Ising model on the centred rectangular lattice: how to share the energy among clusters

The infinite centred rectangular lattice consists of the integer points (x, y) with x + y even, with metric R² = x² + 2y². Each site has a spin σ = ±1, and H = Σ J σᵢσⱼ, counting each pair once, with couplings labelled by symmetry class.

class | R² | example | pairs per site
1 | 3 | (0,0) to (1,1) | 2
2 | 4 | (0,0) to (2,0) | 1
4 | 11 | (0,0) to (3,1) | 2

Bound the ground-state energy per site, E₀, for (J₁, J₂, J₄) = (6, 3, −2), (−6, 4, 1) and (12, 4, 1).

With spatial averages C = ⟨σᵢσⱼ⟩, the energy per site is E = 2J₁C₁ + J₂C₂ + 2J₄C₄. If a cluster's energy ε averages to E over its symmetry images, then E₀ ≥ min ε. Equal shares divide each coefficient by the number of such terms in the cluster. Optimized shares, from a linear program, move weight between terms that are congruent under the lattice's symmetries. Consistent marginals also allow differences of congruent products that are not in H, which average to zero too. Every bound is checked exactly on all states. The clusters need not be nested, and a site's letter also stands for its value.

sites | cluster | terms in C₁, C₂, C₄ | states up to symmetry
4 | a (0,0), b (2,0), c (−1,1), d (1,1) | 3, 2, 1 | 10
6 | a (1,−1), b (−2,0), c (0,0), d (2,0), e (4,0), f (1,1) | 4, 3, 4 | 30
7 | a (0,0), b (2,0), c (−1,1), d (1,1), e (3,1), f (0,2), g (2,2) | 8, 4, 4 | 48
10 | a (−2,0), b (0,0), c (2,0), d (−3,1), e (−1,1), f (1,1), g (3,1), k (−2,2), l (0,2), m (2,2) | 12, 7, 8 | 312
12 | a (−1,−1), b (1,−1), c (3,−1), d (−4,0), e (−2,0), f (0,0), g (2,0), k (4,0), l (6,0), m (−1,1), o (1,1), p (3,1) | 12, 9, 12 | 1200

The 4-site cluster can be checked by hand. The table below lists its states up to symmetry and a flip of all spins, with their sums of the terms in C₁, C₂, C₄, and their energies.
For (6, 3, −2), equal shares for (C₁, C₂, C₄) are (4, 3/2, −4), which gives ε₁ ≥ −11. Adding −(1/2)(ac + bd) + ad, which averages to 0, gives ε₁′ ≥ −9.
For (−6, 4, 1), equal shares are (−4, 2, 2), which gives ε₂ ≥ −10. Adding (2/3)(ac + bd) − (4/3)ad, which averages to 0, gives ε₂′ ≥ −22/3.
For (12, 4, 1), equal shares are (8, 2, 2), which gives ε₃ ≥ −22.

abcd | sums of its terms | 2ε₁ | ε₁′ | ε₂ | 3ε₂′ | ε₃
++++ | 3, 2, 1 | 22 | 11 | −6 | −18 | 30
+++− | −1, 0, 1 | −16 | −9 | 6 | 22 | −6
++−+ | 1, 0, −1 | 16 | 9 | −6 | −22 | 6
++−− | −3, 2, −1 | −10 | −5 | 14 | 42 | −22
+−+− | 1, −2, −1 | 10 | 3 | −10 | −22 | 2
+−−+ | −1, −2, 1 | −22 | −9 | 2 | −2 | −10

For (6, 3, −2), take σ = +1 only where x ≡ 0 mod 3 (3-site cell). Its moments (C₁, C₂, C₄) are (−1/3, −1/3, 1), so E₀ ≤ −9. The table gives a lowest state of each cluster under equal shares, and its lower bounds. Gaps, in brackets, are relative to the ordering energy (a uniformly random configuration’s energy minus this one’s), 9. Consistent marginals gain nothing over optimized shares on these clusters.

sites | lowest state | equal | optimized
4 | +−−+ | −11 (22%) | −9
6 | ++−−++ | −17 (89%) | −9
7 | +−−+++− | −23/2 (28%) | −9
10 | +−+−++−+−+ | −71/7 (13%) | −9
12 | ++−+−−++−++− | −11 (22%) | −9

So E₀ = −9. On 4 sites equal shares pick +−−+, which, averaged over the cluster's symmetries, gives ⟨ad⟩ = 1 but ⟨ac⟩ = −1, although these are congruent.

For (−6, 4, 1), take σ = −1 only where x ≡ 0, 1, 2 mod 6 (6-site cell). Its moments are (1/3, −1/3, −1), so E₀ ≤ −22/3. Gaps, in brackets, are relative to the ordering energy, 22/3. Consistent marginals gain nothing over optimized shares on these clusters.

sites | lowest state | equal | optimized
4 | +−+− | −10 (36%) | −22/3
6 | +−++−+ | −46/3 (109%) | −22/3
7 | +−++−+− | −10 (36%) | −22/3
10 | +−++−−++−+ | −62/7 (21%) | −22/3
12 | ++−−++−−+++− | −88/9 (33%) | −22/3

So E₀ = −22/3.

For (12, 4, 1), take σ = −1 only where x ≡ 0 mod 2 (2-site cell). Its moments are (−1, 1, −1), so E₀ ≤ −22. Gaps, in brackets, are relative to the ordering energy, 22. Consistent marginals gain nothing over optimized shares on these clusters. An entry “same” repeats the bound to its left.

sites | lowest state | equal | optimized
4 | ++−− | −22 | same
6 | ++−−++ | −70/3 (6.1%) | −22
7 | ++−−−++ | −22 | same
10 | +++−−−−+++ | −22 | same
12 | ++++−−−−++++ | −202/9 (2.0%) | −22

So E₀ = −22. On 6 sites equal shares pick ++−−++, which gives ⟨cd⟩ = 1 but ⟨bc⟩ = −1.

The linear programs for the two largest clusters took 0.1 s on 10 sites and 0.6 s on 12 sites.